Casimir bounds for Mn₁₀Fe₆ as a trivalent cage of 2 triangles, 2 quadrilaterals, 2 pentagons and 4 hexagons

Sites 1, 2, 5, 6, 9, 10, 11, 14, 15, 16 are Mn³⁺ (s = 2); sites 3, 4, 7, 8, 12, 13 are Fe³⁺ (s = 5/2). H = Σ J Sᵢ·Sⱼ over 24 bonds (model values, cm⁻¹):
J = 60 on 3–4, 7–8, 12–13
J = 12 on 1–2, 5–6, 9–10, 9–11, 10–11, 10–16, 14–15, 14–16, 15–16
J = 10 on 1–4, 1–12, 2–3, 2–8, 3–6, 4–5, 5–13, 6–7, 7–15, 8–9, 11–12, 13–14
Bound E₀, the lowest of its 4.6×10¹¹ energies, by splitting H into solvable pieces.

Bounds, including those in the coupled state's steps, are rounded outwards (lower ones down, upper ones up). Gaps, the slack and its shares come from the printed numbers.

If H is a sum of pieces, E₀ is at least the sum of their lowest eigenvalues. S(A) sums the spins on the sites A, so S(A)² = Σ s(s+1) + 2Σ Sᵢ·Sⱼ. Two such spins of sizes a and b, coupled to c (written a ⊗ b → c), have S(A)·S(B) = [c(c+1) − a(a+1) − b(b+1)]/2. Images are under the 4 symmetries generated by (1 2)(3 4)(5 6)(7 13)(8 12)(9 11)(14 15) and (1 6)(2 5)(3 4)(7 12)(8 13)(9 14)(10 16)(11 15).

Minimizing each bond, E₀ ≥ −9×12×2×(2 + 1) − 12×10×2×(5/2 + 1) − 3×60×(5/2)×(5/2 + 1) = −3063. That would need S₁·S(2,4,12) = −6 − 2×7 = −20, below its minimum −16.

A star is a site with some of its neighbours. A linear program shares the couplings among stars:
  6 S₁·S(2,4,12) ≥ −6×2×(7 + 1) = −96; likewise S₂·S(1,3,8), S₅·S(4,6,13) and S₆·S(3,5,7)
  4 S₃·S(2,4,6) ≥ −4×(5/2)×(13/2 + 1) = −75; likewise S₄·S(1,3,5)
  4 S₇·S(6,8,15) ≥ −4×(5/2)×(13/2 + 1) = −75; likewise S₈·S(2,7,9), S₁₂·S(1,11,13) and S₁₃·S(5,12,14)
  6 S₉·S(8,10,11) ≥ −6×2×(13/2 + 1) = −90; likewise S₁₁·S(9,10,12), S₁₄·S(13,15,16) and S₁₅·S(7,14,16)
  6 S₁₀·S(9,11,16) ≥ −6×2×(6 + 1) = −84; likewise S₁₆·S(10,14,15)
  52 S₃·S₄ ≥ −52×(5/2)×(5/2 + 1) = −455
  52 S₇·S₈ ≥ −52×(5/2)×(5/2 + 1) = −455; likewise S₁₂·S₁₃
Pairs in several pieces get their full J: 2×6 = 12 on 1–2, 9–10, 9–11, 10–16; 6 + 4 = 10 on 1–4, 1–12, 7–15; 52 + 2×4 = 60 on 3–4, 7–8 (and pairs equivalent by symmetry). So E₀ ≥ −4×96 − 2×75 − 4×75 − 4×90 − 2×84 − 455 − 2×455 = −2727. No weights do better: ⟨Sᵢ·Sⱼ⟩ = −6 on 1–2, 5–6, 9–11, 10–16, 14–15; −5 on 1–4, 1–12, 2–3, 2–8, 3–6, 4–5, 5–13, 6–7, 7–15, 8–9, 11–12, 13–14; −8.75 on 3–4, 7–8, 12–13; −4 on 9–10, 10–11, 14–16, 15–16 obeys all such inequalities at this energy. But it makes S(9,10,11)² = 18 + 2×(−2×4 − 6) = −10, below its minimum 0.

Adding triangles:
  10 S₇·S(6,8,15) ≥ −10×(5/2)×(13/2 + 1) = −187.5; likewise S₈·S(2,7,9), S₁₂·S(1,11,13) and S₁₃·S(5,12,14)
  10 S₃·S(2,4) ≥ −10×(5/2)×(9/2 + 1) = −137.5; likewise S₃·S(4,6), S₄·S(1,3) and S₄·S(3,5)
  6 S(9,10,11)² ≥ 0; likewise S(14,15,16)²
  12 S₁·S₂ ≥ −12×2×(2 + 1) = −72; likewise S₅·S₆
  20 S₃·S₄ ≥ −20×(5/2)×(5/2 + 1) = −175
  40 S₇·S₈ ≥ −40×(5/2)×(5/2 + 1) = −350; likewise S₁₂·S₁₃
  12 S₁₀·S₁₆ ≥ −12×2×(2 + 1) = −72
Pairs in several pieces get their full J: 20 + 4×10 = 60 on 3–4; 40 + 2×10 = 60 on 7–8 (and pairs equivalent by symmetry). Subtract the squares' s(s+1) terms, 36×6 = 216. So E₀ ≥ −4×187.5 − 4×137.5 − 2×72 − 175 − 2×350 − 72 − 216 = −2607. Bicliques such as S(1,3)·S(2,4) gain nothing.

Any state's mean energy bounds E₀ from above. A collinear state with 2, 3, 5, 7, 9, 10, 12, 14 down frustrates 1–4, 2–3, 9–10, 15–16 and gives −3×375 − 10×50 − 7×48 + 2×48 + 2×50 = −1765. In a coupled state Sᵢ acts as gᵢS(A) (projection theorem), with g = 1 at first. Joining A to B adds the energy K times the product S(A)·S(B), where K = Σ J gᵢgⱼ over the bonds between them:
  Align S(1,13) to 9/2: g = 4/9 for s = 2 and 5/9 for s = 5/2.
  Align S(2,7,9) to 13/2: g = 4/13 for s = 2 and 5/13 for s = 5/2.
  Align S(5,14) to 4: g = 1/2.
  Align S(6,15) to 4: g = 1/2.
  Align S(11,16) to 4: g = 1/2.
  S₃ with S₄, 5/2 ⊗ 5/2 → 0: product (0 − 8.75 − 8.75)/2 = −8.75, K = 60, energy −525.
  S(2,7,9) with S₈, 13/2 ⊗ 5/2 → 4: product (20 − 48.75 − 8.75)/2 = −18.75, K = 2×10×(4/13) + 60×(5/13) = 380/13, energy −7125/13; g scales by (48.75 − 18.75)/20 = 3/2 and −1/2.
  S₁₀ with S(11,16), 2 ⊗ 4 → 2: product (6 − 6 − 20)/2 = −10, K = 2×12×(1/2) = 12, energy −120; g scales by (6 − 10)/6 = −2/3 and 5/3.
  S(2,7,8,9) with S(5,14), 4 ⊗ 4 → 8: product (72 − 20 − 20)/2 = 16, K = 0, energy 0; g scales by 1/2 and 1/2.
  S(1,13) with S(10,11,16), 9/2 ⊗ 2 → 13/2: product (48.75 − 24.75 − 6)/2 = 9, K = 0, energy 0; g scales by (24.75 + 9)/48.75 = 9/13 and 4/13.
  S(1,10,11,13,16) with S₁₂, 13/2 ⊗ 5/2 → 4: product (20 − 48.75 − 8.75)/2 = −18.75, K = 10×(4/13) + 10×(10/39) + 60×(5/13) = 1120/39, energy −7000/13; g scales by (48.75 − 18.75)/20 = 3/2 and −1/2.
  S(1,10,11,12,13,16) with S(6,15), 4 ⊗ 4 → 8: product (72 − 20 − 20)/2 = 16, K = 12×(5/13)×(1/2) = 30/13, energy 480/13; g scales by 1/2 and 1/2.
  S(1,6,10,11,12,13,15,16) with S(2,5,7,8,9,14), 8 ⊗ 8 → 0: product (0 − 72 − 72)/2 = −72, K = 12×(3/13)×(3/13) + 2×12×(1/4)×(1/4) + 4×10×(1/4)×(15/52) + 12×(−2/13)×(3/13) + 12×(5/26)×(3/13) + 12×(5/26)×(1/4) = 1929/338, energy < −410.9.
So E₀ ≤ −525 − 7125/13 − 120 − 7000/13 + 480/13 − 410.9 < −2105.5, with S = 0.

method | certified E₀ | relative gap to −2283.0
24 bonds | ≥ −3063.0 | 34%
+ 64 stars | ≥ −2727.0 | 19%
+ 2 triangles | ≥ −2607.0 | 14%
+ 2 bicliques | ≥ −2607.0 | 14%
+ mixtures of S(A)², S(B)², S(A)·S(B) on pairs, ≤ 6 connected sites, stars or bicliques (0.9 s) | ≥ −2500.5 | 9.5%
SDP, ⟨O†O⟩ ≥ 0 for O linear in the spins (36 moments, <0.1 s) | ≥ −2702.2 | 18%
SDP, O quadratic (1920 moments, 6 s) | ≥ −2309.2 | 1.1%
collinear | ≤ −1765.0 | 23%
coupled | ≤ −2105.5 | 7.8%
matrix-product state (80 multiplets kept, S = 0, 4 s) | ≤ −2283.0 | 0

Uncertified ⟨Sᵢ·Sⱼ⟩, averaged over images, in the matrix-product state (coupled state in brackets): −5.19 (−4.17) on 1–2, −3.51 (0.00) on 1–4, −3.25 (−5.48) on 1–12, −8.20 (−8.75) on 3–4, −8.08 (−7.21) on 7–8, −4.67 (−5.24) on 7–15, −2.10 (−0.71) on 9–10, −3.29 (−3.85) on 9–11, −5.00 (−5.00) on 10–16. The last split's slack, −2283 + 2607 = 324, divides among its pieces by how far their means in that state (from unrounded correlations) exceed their minima:
piece | mean | minimum | share with images
10 S₇·S(6,8,15) | −160 | −187.5 | 34%
10 S₃·S(2,4) | −117 | −137.5 | 25%
40 S₇·S₈ | −323 | −350 | 17%
6 S(9,10,11)² | 18 | 0 | 11%
12 S₁·S₂ | −62.3 | −72 | 6%
12 S₁₀·S₁₆ | −60 | −72 | 4%
20 S₃·S₄ | −164 | −175 | 3%